Deep tunnelling of CD₃ in 1-chloro-1,1-difluoroethane

The CD₃ group of 1-chloro-1,1-difluoroethane (SMILES CC(F)(F)Cl) turns about its C–C bond. In cm⁻¹, on 2π-periodic functions,

H = −2.72 d²/dφ² + V, V = 1356(1 − cos 3φ)/2 + 5(1 − cos 6φ)/2.

V was fitted to MP2/def2-TZVP energies along a relaxed scan, and F = 2.72 comes from the reduced moment of inertia; the rounded numbers define H.

The ground state, of energy E₀, has period 2π/3. The lowest level whose state gains a phase exp(2πi/3) over that angle lies higher by δ. Bound δ without subtracting two energies. All claims are about this model, not about experiment.

Bounds on E₀, δ and the integrals M and R are rounded outwards (lower ones down, upper ones up), but the tabulated q± and ψ± to the nearest. Ratios, percentages and bounds on δ come from the printed numbers.

Put θ = 3φ, let ψ be the ground state, and write M = ∫ψ² dθ and R = ∫ψ⁻² dθ over one period. Write the other state as fψ, with f(θ + 2π) = exp(2πi/3)f(θ). Then δ = min 24.48∫ψ²|f′|²/∫ψ²|f|². Over any period f changes by √3|f|, so by Cauchy–Schwarz 3|f|² ≤ R∫ψ²|f′|², and δ ≥ 73.44/(MR). Since 4·5 < 1356, V rises all the way from θ = 0 to π, and ψ falls. Now try f = 1 + (exp(2πi/3) − 1)t, with t(θ) = R⁻¹∫₀^θ ψ⁻². It has |f|² = 1 − 3t(1 − t), and ψ²t ≤ θ/R up to π, so ∫ψ²|f|² ≥ M − 3π²/R and δ ≤ 73.44/(MR − 3π²).

A rough E₀ is enough. With c = cos θ, exp(3.6c) has local energy 365.7392 − 589.872c + 312.2608c² ≥ 87.1, which is Barta's lower bound. The state cos^14(θ/2) has ⟨c⟩ = 14/15 and energy 24.48·14²/108 + 1356/30 + 5·29/(15·16) ≈ 44.43 + 45.20 + 0.60. So 87.1 ≤ E₀ ≤ 90.3.

Start at the barrier top with ψ = 1, ψ′ = 0, and follow ψ″ = qψ, q = (V − E₀)/24.48, into the well. By Sturm's comparison a larger q makes ψ larger. On 8 steps of 22.5°, use q₊ = (max V − 87.1)/24.48 or q₋ = (min V − 90.3)/24.48, with values of ψ± at each step's end:

θ | V | q₋ | q₊ | ψ₋ | ψ₊
180° to 157.5° | 1356.0 to 1305.1 | 49.63 | 51.83 | 7.98 | 8.48
157.5° to 135° | 1305.1 to 1159.9 | 43.69 | 49.76 | 110 | 136
135° to 112.5° | 1159.9 to 941.7 | 34.78 | 43.82 | 1180 | 1890
112.5° to 90° | 941.7 to 683.0 | 24.21 | 34.91 | 8960 | 20400
90° to 67.5° | 683.0 to 422.8 | 13.58 | 24.34 | 44200 | 156000
67.5° to 45° | 422.8 to 201.1 | 4.525 | 13.71 | 133000 | 772000
45° to 22.5° | 201.1 to 52.3 | −1.551 | 4.656 | 237000 | 2350000
22.5° to 0° | 52.3 to 0.0 | −3.689 | −1.420 | held | 4220000

The first entries are cosh(7.045π/8) and cosh(7.200π/8). ψ₋ is held constant from the step on which it would turn down, since the true ψ keeps rising. Integrating exactly, M ≤ 2∫ψ₊² ≤ 1.11×10¹³ and R ≤ 2∫ψ₋⁻² ≤ 0.2840, which already proves δ ≥ 2.32×10⁻¹¹ cm⁻¹. The table refines the steps, and its starred rows use 90.145 ≤ E₀ ≤ 90.146, from 15 plane waves and a Schur complement.

steps | M | R | δ | upper/lower | time
8 | [7.92×10¹⁰, 1.11×10¹³] | [0.2778, 0.2840] | [2.32×10⁻¹¹, 3.34×10⁻⁹] | 140 | 3 ms
20 | [3.83×10¹¹, 2.86×10¹²] | [0.2779, 0.2795] | [9.18×10⁻¹¹, 6.90×10⁻¹⁰] | 7.5 | 5 ms
100 | [8.42×10¹¹, 1.35×10¹²] | [0.27807, 0.27860] | [1.95×10⁻¹⁰, 3.14×10⁻¹⁰] | 1.61 | 10 ms
500 | [9.83×10¹¹, 1.16×10¹²] | [0.27813, 0.27852] | [2.27×10⁻¹⁰, 2.69×10⁻¹⁰] | 1.19 | 40 ms
2500 | [1.01×10¹², 1.12×10¹²] | [0.27814, 0.27851] | [2.35×10⁻¹⁰, 2.62×10⁻¹⁰] | 1.11 | 200 ms
2500* | [1.018×10¹², 1.035×10¹²] | [0.2784821, 0.2784888] | [2.547×10⁻¹⁰, 2.591×10⁻¹⁰] | 1.017 | 200 ms
20000* | [1.0255×10¹², 1.0276×10¹²] | [0.27848495, 0.27848588] | [2.5662×10⁻¹⁰, 2.5716×10⁻¹⁰] | 1.0021 | 1.6 s

At 2500 steps the rough E₀ accounts for 84% of ln(upper/lower). In the end E₀ is known to 0.001 cm⁻¹ and δ to 5.4×10⁻¹³, or 0.21% of itself; subtraction would need both levels to 15 digits (uncertified, it gives 2.5690×10⁻¹⁰). Half a tunnelling period of the CD₃ group in 1-chloro-1,1-difluoroethane is about 0.065 s. Mathieu's deep-well formula 146.88·√(2/π)·s^(3/4)·exp(−4√s), with s = 1356/24.48 ≈ 55.3922 and the term 5(1 − cos 6φ)/2 ignored, gives 2.80×10⁻¹⁰, or 1.09 times the lower bound.

Gaps and ratios use the printed bounds unless stated. Intermediate decimals and uncertified values are each rounded from full precision. The final bounds are the row with 20000 steps, and the worked staircase is the first row.